Spin conditions in density-matrix bounds: borylnitrene (H₂BN), (6e, 6o)

The model geometry, chosen for the triplet, is planar C2v, with these bond lengths in Å: B–N 1.45; each B–H 1.21. Angle: H1–B–H2 121°. H is the Coulomb Hamiltonian of 6 electrons in the 6 natural orbitals of a CASSCF/def2-SVP solution, averaged equally over ³A₂ and ¹A₁, with 4 inner orbitals (3 a₁, 1 b₂) kept full. This finite model is defined by its integrals in double precision, and its lower bounds say nothing about the continuum.

Orbitals (C2v labels; main atomic weights):
1 (a₁): mainly s; N 2s 82%, B 2p 14%
2 (a₁): σ(B–N); N 2p 79%, B 2p 13%
3 (b₁): π(B–N); N 2p 82%, B 2p 17%
4 (b₂): N 2p
5 (b₁): π*(B–N); B 2p 62%, N 2p 16%, non-valence 22%
6 (a₁): σ*(B–N); B 2p 32%, B 2s 22%, N 2p 19%, non-valence 13%

The determinant Φ with occupations |221100⟩ and unpaired spins up lies at −80.1495 hartree. E is H's lowest triplet eigenvalue, in millihartree (mEh) from there, and −E will be called the correlation energy. How much does each way of imposing the spin tighten the lower bound, and can the bounds order the triplet and the singlet of this H?

Energy bounds are rounded outwards (lower ones down, upper ones up). The gaps and percentages that follow come from the printed numbers.

⟨H⟩ is linear in the one- and two-electron density matrices (the moments), so its minimum under conditions that every state obeys is a lower bound, here certified in interval arithmetic. The minimizing moments are called the optimum. With annihilators a, occupations n = a†a and their total N, ⟨B†B⟩ ≥ 0 for any linear combination B of monomials aa (D), a†a† (Q) or a†a (G). For aaa (T1) or a†aa (T2), the three-electron terms cancel in ⟨B†B + BB†⟩ ≥ 0. T2′ is ⟨B†B + CC†⟩ ≥ 0, where C is of type a†aa and B adds single annihilators to it.

Full CI (48 ³A₂ functions) gives a state Ψ with the leading weights |221100⟩ 0.981, |210111⟩ 0.0063, |201102⟩ 0.0043, |121101⟩ 0.0019, |022110⟩ 0.0013, |112110⟩ 0.0011 and occupations 1.991, 1.981, 0.995, 1.000, 0.011, 0.021. Ψ proves E ≤ −33.693 and is numerically exact, so a lower bound's gap to that is its own slack. The lowest singlet (¹A₁, led by |222000⟩ 0.950, |220020⟩ 0.0098) is at most −27.184, the lowest quintet (⁵B₂, led by |211110⟩ 0.895, |121110⟩ 0.091) is at most 385.9 and the lowest septet (⁷B₂, led by |111111⟩ 1.00) is at most 1352.0.

With only ⟨X(N − 6)⟩ = 0, for X = 1 or a†a, every spin is admitted. ⟨X(S_z − 1)⟩ = 0 admits every S ≥ 1. ⟨S²⟩ = 2 on spin-averaged moments admits mixtures, such as 2/3 singlet and 1/3 quintet (2/3×0 + 1/3×6 = 2). Those trial states give 2/3×(−27.184) + 1/3×385.9 ≈ 110.5, which is above E, so this mixture does no harm. One can also fix ⟨S²⟩ together with any S_z of the triplet. In the top component, S_z = 1, which is Ψ's and has 4 ↑ and 2 ↓ electrons, ⟨S₋S₊⟩ = 2 − 1×2 = 0, so ⟨XS₊⟩ = 0 as well.

Lower bounds on E, with gaps over the correlation energy:
imposed | moments | DQG | DQG+T1 | DQG+T1+T2′ | seconds | ⟨S²⟩ at DQG
no spin | 135 | −51.72 (54%) | −42.08 (25%) | −33.990 (0.88%) | 0.08/0.1/0.5 | 1.62
S², averaged | 135 | −48.90 (45%) | −38.32 (14%) | −33.990 (0.88%) | 0.09/0.1/0.5 | 2.00
S_z = 1 alone | 314 | −35.85 (6.4%) | −34.044 (1.0%) | −33.701 (0.024%) | 0.2/0.4/1.6 | 2.00
S², S_z = 0 | 314 | −47.98 (42%) | −37.26 (11%) | −33.894 (0.60%) | 0.2/0.3/1.4 | 2.00
S², S_z = 1, S₊ | 314 | −35.669 (5.9%) | −34.031 (1.0%) | −33.699 (0.018%) | 0.2/0.3/1.7 | 2.00

The top component closes 87% of the averaged DQG gap. In a true triplet, the projection theorem gives that component's n↑, n↓ = n/2 ± 1/2 ⟨s·S⟩ for an orbital with occupation n and spin s. At the DQG optima (uncertified):
orbital | n↑, n↓ in Ψ | top component | averaged n | averaged ⟨s·S⟩ | implied n↑, n↓
1 | 0.997, 0.994 | 0.996, 0.994 | 1.978 | −0.002 | 0.988, 0.990
2 | 0.992, 0.990 | 0.991, 0.985 | 1.940 | 0.045 | 0.993, 0.948
3 | 0.993, 0.003 | 0.992, 0.006 | 1.039 | 0.959 | 0.999, 0.040
4 | 0.999, 0.001 | 0.999, 0.001 | 0.998 | 1.001 | 1.000, −0.002
5 | 0.010, 0.001 | 0.012, 0.002 | 0.017 | 0.000 | 0.009, 0.009
6 | 0.010, 0.011 | 0.010, 0.011 | 0.028 | −0.003 | 0.013, 0.016
No triplet has n₄↓ = −0.002.

Even in the top component, the DQG optimum violates T1, for example on orbitals 1 [mainly s], 3 [π(B–N)] and 6 [σ*(B–N)]. Take B₁ = a₆↓a₆↑a₃↓ and B₂ = a₆↑a₃↓a₁↓ (braces are anticommutators).
rounded mean of | Ψ | DQG
{B₁†, B₁} = n₃↓n₆↑n₆↓ + (1−n₃↓)(1−n₆↑)(1−n₆↓) = 1 − n₃↓ − n₆↑ − n₆↓ + n₃↓n₆↑ + n₃↓n₆↓ + n₆↑n₆↓ | 0.9824 | 0.9807
{B₂†, B₂} = n₁↓n₃↓n₆↑ + (1−n₁↓)(1−n₃↓)(1−n₆↑) | 0.0015 | 0.0001
{B₁†, B₂} = [n₃↓n₆↑ − (1−n₃↓)(1−n₆↑)]a†₆↓a₁↓ = −(1 − n₃↓ − n₆↑)a†₆↓a₁↓ | 0.0244 | 0.0283
In the last column the cross term's size exceeds the Cauchy–Schwarz limit √(0.9807×0.0001) = 0.0099. For B = B₁ − 23B₂, ⟨B†B + BB†⟩ = 0.9807 + 529×0.0001 − 46×0.0283 = −0.2682, against 0.6535 in Ψ. Alone, this 2×2 block gives E ≥ −35.646, closing 1.2% of the gap.

There too, the DQG optimum violates T2, for example on orbitals 1 [mainly s], 2 [σ(B–N)] and 6 [σ*(B–N)]. Take B₁ = a†₆↓a₂↑a₁↑ and B₂ = a†₁↓a₂↑a₁↑.
rounded mean of | Ψ | DQG
{B₁†, B₁} = n₁↑n₂↑(1−n₆↓) + (1−n₁↑)(1−n₂↑)n₆↓ = n₆↓ + n₁↑n₂↑ − n₁↑n₆↓ − n₂↑n₆↓ | 0.9833 | 0.9820
{B₂†, B₂} = n₁↑(1−n₁↓)n₂↑ + (1−n₁↑)n₁↓(1−n₂↑) | 0.0023 | 0.0004
{B₁†, B₂} = −[n₁↑n₂↑ − (1−n₁↑)(1−n₂↑)]a†₁↓a₆↓ = (1 − n₁↑ − n₂↑)a†₁↓a₆↓ | 0.0244 | 0.0284
In the last column the cross term's size exceeds the Cauchy–Schwarz limit √(0.9820×0.0004) = 0.0198. For B = B₁ − 24B₂, ⟨B†B + BB†⟩ = 0.9820 + 576×0.0004 − 48×0.0284 = −0.1508, against 1.1369 in Ψ. Alone, this 2×2 block gives E ≥ −35.662, closing 0.4% of the gap.

With averaged moments, the DQG optimum violates T1, for example on orbitals 2 [σ(B–N)], 4 [N 2p] and 6 [σ*(B–N)]. Take B₁ = a₆↑a₄↑a₂↓ and B₂ = a₆↑a₄↓a₂↑.
rounded mean of | averaged Ψ | DQG
{B₁†, B₁} = n₂↓n₄↑n₆↑ + (1−n₂↓)(1−n₄↑)(1−n₆↑) = 1 − n₂↓ − n₄↑ − n₆↑ + n₂↓n₄↑ + n₂↓n₆↑ + n₄↑n₆↑ | 0.0042 | 0.0091
{B₂†, B₂} = n₂↑n₄↓n₆↑ + (1−n₂↑)(1−n₄↓)(1−n₆↑) | 0.0021 | 0.0040
{B₁†, B₂} = [n₆↑ + (1−n₆↑)]a†₂↓a†₄↑a₄↓a₂↑ = a†₂↓a†₄↑a₄↓a₂↑ | 0.0002 | 0.0093
In the last column the cross term's size exceeds the Cauchy–Schwarz limit √(0.0091×0.0040) = 0.0060. For B = B₁ − B₂, ⟨B†B + BB†⟩ = 0.0091 + 0.0040 − 2×0.0093 = −0.0055, against 0.0059 in the averaged Ψ.

The singlet is bounded with averaged moments and ⟨S²⟩ = 0. With the top component's bounds and the two trial energies, that encloses its height above the triplet.
conditions | singlet ≥ | at least | at most
DQG | −34.67 | −34.67 − (−33.693) = −0.977 | −27.184 − (−35.669) = 8.485
DQG+T1 | −30.01 | −30.01 − (−33.693) = 3.683 | −27.184 − (−34.031) = 6.847
DQG+T1+T2′ | −27.377 | −27.377 − (−33.693) = 6.316 | −27.184 − (−33.699) = 6.515
DQG+T1 proves that the triplet is the lower of the two in these orbitals, and the last rung pins the splitting to a width of 0.199, or 3.1% of the trial energies' difference.